Bounds on the lowest ²B₂ and ⁴B₂ levels of LiH₄⁴⁺ (twisted bow tie, R = 1.5 bohr)

Three electrons move in the continuum around fixed nuclei: the equilateral triangles Li–H(1)–H(2) and Li–H(3)–H(4), of side R, point in opposite directions from Li, in perpendicular planes, where R = 1.5. In atomic units Ĥ = h₁ + h₂ + h₃ + 1/r₁₂ + 1/r₁₃ + 1/r₂₃, with h = −∇²/2 − 3/r_Li − 1/r_H(1) − 1/r_H(2) − 1/r_H(3) − 1/r_H(4). Energies omit the nuclear repulsion, 2·1/1.5 + 4·3/1.5 + 4·1/2.806 ≈ 10.759. The point group is D2d, with Li at (0, 0, 0) and H(1) at (0.53, −0.53, 1.30) and the others placed by symmetry. In each of the sectors ²B₂ (transforming like z) and ⁴B₂, the levels are E₀ ≤ E₁ ≤ …, with each multiplet counted once. Enclose E₀.

Bounds are rounded outwards (lower ones and ρ down, upper ones up). Percentage gaps come from the printed numbers.

The simplest bound unites the centres. With the hydrogen-like g_A = −∇²/2 − 7/r_A, h = (3/7)g_Li + (1/7)g_H(1) + (1/7)g_H(2) + (1/7)g_H(3) + (1/7)g_H(4), so dropping the repulsion and filling each g's shells gives at least −55.125 for doublets (1s² 2s) and −36.75 for quartets (1s 2s 2p). The states of h below −1.11 are counted by the eigenvalues above 1 of its Birman–Schwinger kernel. Expanding that in 1925 Sturmians, with a bound on the rest, shows that eigenvalue number 31 is at most 0.967, so there are only 30: 7×a₁ + 6×b₂ + 7×e + 2×b₁ + a₂. Gaussian orbitals |i⟩ approximate those, and 3×e + 3×a₁ + 2×b₂ + b₁ more allow for correlation. Bounds on their residuals prove h ≥ Σ eᵢ|i⟩⟨i| − 1.11(1 − P), where P projects on all 42. These are the main ones used below, with their radius about the centre of charge, their mean inverse distance from each kind of centre (which shows where they sit) and their e:

orbital | √⟨r²⟩ | ⟨1/r_Li⟩ | ⟨1/r_H(1)⟩ | e
1a₁ | 0.579 | 3.00 | 0.67 | −7.172
1b₂ | 1.42 | 0.88 | 0.78 | −4.023
2a₁ | 1.63 | 0.99 | 0.73 | −3.621
1e | 1.42 | 0.91 | 0.63 | −3.459
2e | 1.9 | 0.63 | 0.64 | −2.538
3a₁ | 1.9 | 0.66 | 0.55 | −2.455
2b₂ | 2.3 | 0.64 | 0.52 | −2.161
3b₂ | 2.3 | 0.56 | 0.47 | −2.103
1b₁ | 2.2 | 0.56 | 0.46 | −2.095
4a₁ | 3.0 | 0.55 | 0.41 | −1.873
4b₂ | 2.8 | 0.43 | 0.44 | −1.587
1a₂ | 2.9 | 0.40 | 0.40 | −1.484

Without repulsion a configuration has its bare energy, the sum of its e. Bazley's projection restores part of the repulsion: by Cauchy–Schwarz, 1/r₁₂ is at least the operator that is (Q r₁₂ Q)⁻¹ on a set Q of orbital pairs and 0 elsewhere. One use of it is to split Ĥ into pairs, as half the sum of hᵢ + hⱼ + 2/rᵢⱼ. Each term is then above −9.777 (³B₂) as a triplet and −11.351 (¹A₁) as a singlet. That gives (3/4)(−9.777 − 11.351) ≥ −15.846 for doublets, which have on average 3/2 pairs of each kind, and (3/2)(−9.777) ≥ −14.666 for quartets, whose three pairs are all triplets. With the three projected repulsions kept together, a state with an electron outside P is only known to lie above the other two electrons' bound plus that electron's −1.11. That is a ceiling on the bounds, at −12.756 − 1.11 = −13.866 for doublets and −10.462 − 1.11 = −11.572 for quartets. With all pairs in Q, the sectors with the lowest bounds are:

sector | lowest configuration | bare | configurations | E₀ ≥
²B₂ | (1a₁)² 1b₂ | −7.172 − 7.172 − 4.023 = −18.367 | 3308 | −15.337
²A₁ | (1a₁)² 2a₁ | −7.172 − 7.172 − 3.621 = −17.965 | 3318 | −15.035
²E | (1a₁)² 1e | −7.172 − 7.172 − 3.459 = −17.803 | 6170 | −14.778
²B₁ | (1a₁)² 1b₁ | −7.172 − 7.172 − 2.095 = −16.439 | 2863 | −13.897
²A₂ | (1a₁)² 1a₂ | −7.172 − 7.172 − 1.484 = −15.828 | 2853 | ceiling
⁴B₂ | 1a₁ 1b₂ 2a₁ | −7.172 − 4.023 − 3.621 = −14.816 | 1490 | −13.000
⁴E | 1a₁ 1b₂ 1e | −7.172 − 4.023 − 3.459 = −14.654 | 2880 | −12.654
⁴A₂ | 1a₁ (1e)² | −7.172 − 3.459 − 3.459 = −14.090 | 1406 | −12.097
⁴A₁ | 1a₁ 1b₂ 2b₂ | −7.172 − 4.023 − 2.161 = −13.356 | 1454 | −11.730
⁴B₁ | 1a₁ 1e 2e | −7.172 − 3.459 − 2.538 = −13.169 | 1370 | ceiling

The next bare energies in ²B₂ are (1a₁)² 2b₂ at −16.505, (1a₁)² 3b₂ at −16.447 and (1a₁)² 4b₂ at −15.931. The next bare energies in ⁴B₂ are 1a₁ 1b₂ 3a₁ at −13.650, 1a₁ 1e 2e at −13.169 and 1a₁ 1b₂ 4a₁ at −13.068. With Q limited to pairs of the lowest orbitals (44 s in all), the ceiling and the first two levels' bounds are:

orbitals | ²B₂ ceiling | E₀ ≥ | E₁ ≥ | ⁴B₂ ceiling | E₀ ≥ | E₁ ≥
2 | −14.082 | −15.627 | −15.134 | −11.904 | −14.149 | −13.171
3 | −14.026 | −15.566 | −15.078 | −11.742 | −13.171 | −13.115
5 | −14.021 | −15.560 | −15.073 | −11.626 | −13.115 | −12.972
8 | −14.014 | −15.546 | −15.066 | −11.624 | −13.110 | −12.388
11 | −14.010 | −15.514 | −14.488 | −11.600 | −13.080 | −12.364
17 | −13.993 | −15.495 | −14.187 | −11.598 | −13.061 | −12.013
30 | −13.981 | −15.473 | −14.081 | −11.591 | −13.047 | −11.960
36 | −13.968 | −15.442 | −14.054 | −11.580 | −13.027 | −11.939
42 | −13.866 | −15.337 | −13.950 | −11.572 | −13.000 | −11.925

For a normalized ψ of K symmetrized correlated Gaussians, λ = ⟨Ĥ⟩ is an upper bound and r = (Ĥ − λ)ψ is the residual. If λ < ρ ≤ E₁, then (Ĥ − E₀)(Ĥ − ρ) ≥ 0, which gives Temple's E₀ ≥ λ − ‖r‖²/(ρ − λ). Even with half its kinetic energy, h is certified to stay above −13. So with T the electrons' kinetic energy and any s > 0, Ĥ + c ≥ (T + s)/2 for c = 39 + s/2. Dividing the product by Ĥ + c discounts the residual's short wavelengths, and gives the weighted bound E₀ ≥ λ − μ(ρ + c)/(ρ − λ) for a certified μ ≥ 2⟨r|(T + s)⁻¹|r⟩. Both norms are rounded up far enough to cover the rounding of λ.

²B₂ has ρ = −13.95, s = 10 and c = 44:

K | λ | ‖r‖² | μ | Temple's bound | weighted bound | seconds
1 | −14.335 | 40.2 | 1.19 | −118.8 | −107.217 | 0.3
2 | −14.911 | 36.1 | 0.418 | −52.5 | −27.982 | 0.6
4 | −15.065 | 25.8 | 0.181 | −38.3 | −19.944 | 0.9
8 | −15.137 | 18.8 | 0.0746 | −31.0 | −17.026 | 2.5
16 | −15.172 | 10.7 | 0.0269 | −23.93 | −15.834 | 7.9
32 | −15.185 | 6.49 | 0.00791 | −20.45 | −15.378 | 30
64 | −15.1882 | 3.06 | 0.00179 | −17.66 | −15.2317 | 110

In the last row ρ − λ = 1.2382, so the weighted bound subtracts 0.00179·30.05/1.2382 ≤ 0.0435.

⁴B₂ has ρ = −11.925, s = 10 and c = 44:

K | λ | ‖r‖² | μ | Temple's bound | weighted bound | seconds
1 | −12.178 | 29.4 | 1.02 | −128.4 | −141.493 | 0.3
2 | −12.724 | 27.4 | 0.346 | −47.1 | −26.614 | 0.6
4 | −12.876 | 19.1 | 0.118 | −33.0 | −16.856 | 1.2
8 | −12.945 | 13.1 | 0.0475 | −25.8 | −14.439 | 3.2
16 | −12.967 | 7.69 | 0.0141 | −20.35 | −13.402 | 10
32 | −12.974 | 4.05 | 0.00369 | −16.84 | −13.087 | 30
64 | −12.9755 | 2.17 | 0.000870 | −15.05 | −13.0021 | 130

In the last row ρ − λ = 1.0505, so the weighted bound subtracts 0.000870·32.075/1.0505 ≤ 0.0266.

Here are the lower bounds together. In brackets is each one's gap to the best upper bound, relative to the ionization energy (the ion's ground energy, from a separate trial function, less this level's upper bound: −12.626 + 15.188 = 2.562 for ²B₂) and the mean electron repulsion (1.739 for ⁴B₂).

method | ²B₂ | ⁴B₂
united centres | −55.125 (1559%) | −36.75 (1367%)
bare | −18.367 (124%) | −14.816 (106%)
pairs | −15.846 (26%) | −14.666 (97%)
Bazley, 42 orbitals | −15.337 (5.8%) | −13.000 (1.4%)
Temple | −17.66 (96%) | −15.05 (119%)
weighted | −15.2317 (1.7%) | −13.0021 (1.5%)
E₀ ∈ | [−15.2317, −15.1882] | [−13.000, −12.9755]

⁴B₂ − ²B₂ is in [2.1882, 2.2562], and the first row whose bound on ⁴B₂ proves that order is "bare". Adding at least 10.758 for the centres puts ²B₂ above −4.474, at least 3.248 above separated ground-state Li⁺ + H + H⁺ + H⁺ + H⁺ (at most −(3 − 5/16)² − 1/2 ≤ −7.722, by a screened 1s² trial function). Adding at least 10.758 for the centres puts ⁴B₂ above −2.242, at least 3.258 above separated ground-state Li²⁺ + H + H + H⁺ + H⁺ (−9/2 − 1/2 − 1/2 = −5.5). The lowest doublet is ²B₂, as the same methods give ²A₁ ≥ −15.035, ²E ≥ −14.778, ²B₁ ≥ −13.897 and at least −13.866 in every other sector. The lowest quartet is ⁴B₂, as the same methods give ⁴E ≥ −12.654, ⁴A₂ ≥ −12.097, ⁴A₁ ≥ −11.730 and at least −11.572 in every other sector. The last trial functions have these means, which are not bounds (Σ runs over the electrons or their pairs, and equivalent centres are averaged):

state | kinetic energy | r₁₂ | Σ1/rᵢⱼ | Σ1/r_Li | Σ1/r_H(1)
²B₂ | 8.368 | 1.46 | 2.871 | 6.012 | 2.098
⁴B₂ | 7.655 | 2.07 | 1.739 | 4.603 | 2.140